Error bounds on the C–Cl midpoint density in H₂CCl

H₂CCl is planar (yz), with C–Cl in that order along the twofold axis z. It has C–H = 1.09 Å, C–Cl = 1.71 Å and ∠HCCl = 118°. Ĥ is the Coulomb Hamiltonian of 11 electrons (14 more are frozen) in 9 orbitals: 6a₁² 2b₂² 7a₁² 2b₁² 3b₂² 3b₁¹ of Hartree–Fock (ROHF) in cc-pVDZ, and the 3 virtual combinations closest to the STO-3G space. Its rounded integrals define a finite-basis problem, not the continuum one. Energies are in mEh, with totals counted from E(ROHF) = −498.481 Eh. The spin-averaged Fock levels are 6a₁ −867 (45% on C), 2b₂ −637 (50% on C), 7a₁ −574 (57% on Cl), 2b₁ −491 (94% on Cl), 3b₂ −448 (88% on Cl), 3b₁ −118 (93% on C), 8a₁ 371 (54% on C), 9a₁ 586 (50% on H) and 4b₂ 671 (52% on H). Percentages are uncertified weights of orbitals on sets of like atoms and, below, of vectors in excitations i → a of the ROHF determinant (only the largest are listed).

ψ is the lowest of 1496 ²B₁ states (in C₂v), and A is the C–Cl midpoint density, the density of all electrons halfway between those nuclei (in a₀⁻³). Operators are projected on these states. Enclose ⟨A⟩ in ψ from the means E, a and standard deviations σ, Δ of Ĥ, A in trial states φ: Ritz vectors in the Hartree–Fock determinant's Krylov spaces. A sharp floor under the second level may be used. Bounds are rounded outwards. Widths are taken from the printed bounds; other table entries, intermediate steps and diagnostics use unrounded values.

As an exception, ratios quoted in the text come from the printed numbers. Bounds on sin θ are rounded up, and the worst-case cos θ down.

The one-electron matrix of A has the rounded eigenvalues 0 (×8), 0.0638, and the frozen electrons add 0.0985. Filling the unrounded ones from either end with 6 up spins and 5 down spins gives A₋ = 0.098 ≤ A ≤ A₊ = 0.227. Shell by shell, ROHF gives 0.09847 (frozen electrons) + 2×0.00179 (6a₁) + 2×0.06130 (7a₁) ≈ 0.2247. The determinant's Δ² = 2×0.00534² (7a₁ → 9a₁) + 2×0.00374² (7a₁ → 8a₁) + 2×0.000912² (6a₁ → 9a₁) + … ≈ 0.00935², and its σ² = 301² is 12% 2b₂² → 4b₂², 10% 7a₁² → 8a₁² and 9.4% 6a₁ 2b₂ → 9a₁ 4b₂. The second ²B₁ level (90% 2b₁ → 3b₁), rounded down, is β = 239. A verified Cholesky factorization of Ĥ − β plus a rank-one term proves that only ψ lies below it (this step needs the whole matrix, and is not timed below).

Write ψ = φ cos θ + χ sin θ, with χ ⊥ φ. Any admixture of levels above β adds to the spread of φ's energy, so (Temple, Eckart) tan θ ≤ σ/(β − E), which for Krylov 2 is 96.08/(239 + 50.1): at worst, sin θ = 0.3154 and cos θ = 0.9489. If B ⪰ 0 has mean b in φ, Cauchy–Schwarz gives ⟨B⟩ ≥ ⟨ψ|B|φ⟩²/b ≥ (b cos θ − Δ sin θ)²/b for a positive bracket (Weinhold). Here a = 0.2238 and Δ = 0.01310. For B = A − 0.098 the bracket is 0.1258×0.9489 − 0.01310×0.3154 = 0.1152, so ⟨A⟩ ≥ 0.098 + 0.1152²/0.1258 ≈ 0.203. For B = 0.227 − A the bracket is 0.0032×0.9489 − 0.01310×0.3154 = −0.0011, which adds nothing to A₊.

The same steps for each trial state, with the milliseconds taken to find it, give:
φ | dimension | ms | E | σ | a | Δ | sin θ ≤ | lower | upper
ROHF | 1 | <0.1 | 0.0 | 301 | 0.2247 | 0.00935 | 0.784 | 0.138 | A₊
Krylov 2 | 2 | 2 | −50.1 | 96.1 | 0.2238 | 0.0131 | 0.316 | 0.203 | A₊
Krylov 4 | 4 | 4 | −55.2 | 32.1 | 0.2232 | 0.0151 | 0.109 | 0.2184 | 0.2258
Krylov 6 | 6 | 5 | −55.6 | 15.7 | 0.2231 | 0.0153 | 0.0533 | 0.2211 | 0.2246
Krylov 8 | 8 | 6 | −55.7 | 7.26 | 0.2231 | 0.0152 | 0.0247 | 0.2222 | 0.2239
Krylov 12 | 12 | 9 | −55.8 | 2.50 | 0.22309 | 0.0152 | 0.00850 | 0.22282 | 0.22335
Krylov 16 | 16 | 12 | −55.8 | 0.410 | 0.223100 | 0.0152 | 0.00140 | 0.223057 | 0.223143
Krylov 24 | 24 | 18 | −55.8 | 0.00651 | 0.2231022 | 0.0152 | 2.21×10⁻⁵ | 0.2231015 | 0.2231029

The ROHF value, 0.22466097, is first excluded by Krylov 6, and Krylov 24 proves that correlation in this space lowers ⟨A⟩ by 0.0015580 to 0.0015595 a₀⁻³. The width at Krylov 24 is 0.090% of 0.00156, the distance from ROHF's 0.22466 to the uncertified true 0.22310.

Diagonalization (uncertified) gives E₀ = −55.78 and ⟨A⟩ = 0.2231022, and locates the slack. For some of the trial states, the table compares the bound on sin θ that an exact E₀ would allow with the true value, and then shows what the error χ is made of and how much it changes ⟨A⟩:
φ | E − E₀ | Eckart's √((E − E₀)/(β − E₀)) | true sin θ | χ | unsigned cosine of χ and (A − a)φ | linear term, sin 2θ ⟨χ, Aφ⟩ | ⟨A⟩ − a
Krylov 2 | 5.7 | 0.14 | 0.076 | 60% singles | 0.24 | −0.00048 | −0.00067
Krylov 4 | 0.63 | 0.047 | 0.032 | 84% singles | 0.087 | −8.3×10⁻⁵ | −9.9×10⁻⁵
Krylov 6 | 0.14 | 0.023 | 0.017 | 88% singles | 0.017 | 9.2×10⁻⁶ | 6.7×10⁻⁶
Krylov 8 | 0.046 | 0.013 | 0.011 | 92% singles | 0.046 | 1.5×10⁻⁵ | 1.5×10⁻⁵
Krylov 12 | 0.0035 | 0.0035 | 0.0024 | 78% singles | 0.12 | 8.8×10⁻⁶ | 8.7×10⁻⁶

At Krylov 4, the bound on sin θ is 3.4 times the truth: it allows for an error only 295 above E₀, while the root-mean-square excitation is 1010. For Krylov 4, (A − a)φ is 57% doubles and χ mainly singles, and taking the two as parallel overstates the linear term 11-fold.

With Krylov 24's sin θ ≤ 2.21×10⁻⁵, other observables are bounded too:
observable | range | ROHF | a | Δ | lower | upper
dipole moment μ_z, Σqz over all charges q, about the centre of nuclear charge (in D) | [−17.5, 51.5] | −1.5173 | −1.12129 | 5.60 | −1.12155 | −1.12104
occupation of 8a₁, the number of electrons in that orbital | [0, 2] | 0 | 0.025207 | 0.196 | 0.025198 | 0.025216

Varying C–Cl, with new orbitals, Krylov 24 gives:
C–Cl | β − E | σ | sin θ ≤ | range | a | Δ | lower | upper
1.50 Å | 328 | 0.00188 | 5.74×10⁻⁶ | [0.175, 0.328] | 0.3241689 | 0.0169 | 0.3241687 | 0.3241692
1.71 Å | 295 | 0.00651 | 2.21×10⁻⁵ | [0.098, 0.227] | 0.2231022 | 0.0152 | 0.2231015 | 0.2231029
2.00 Å | 252 | 0.0554 | 0.000220 | [0.0406, 0.1309] | 0.127878 | 0.0142 | 0.127871 | 0.127885
2.30 Å | 205 | 0.109 | 0.000530 | [0.0163, 0.0735] | 0.070065 | 0.0124 | 0.070051 | 0.070078
2.70 Å | 127 | 0.193 | 0.00153 | [0.0054, 0.0363] | 0.032411 | 0.00944 | 0.032382 | 0.032440

So ⟨A⟩ falls at each step from 1.50 Å to 2.70 Å.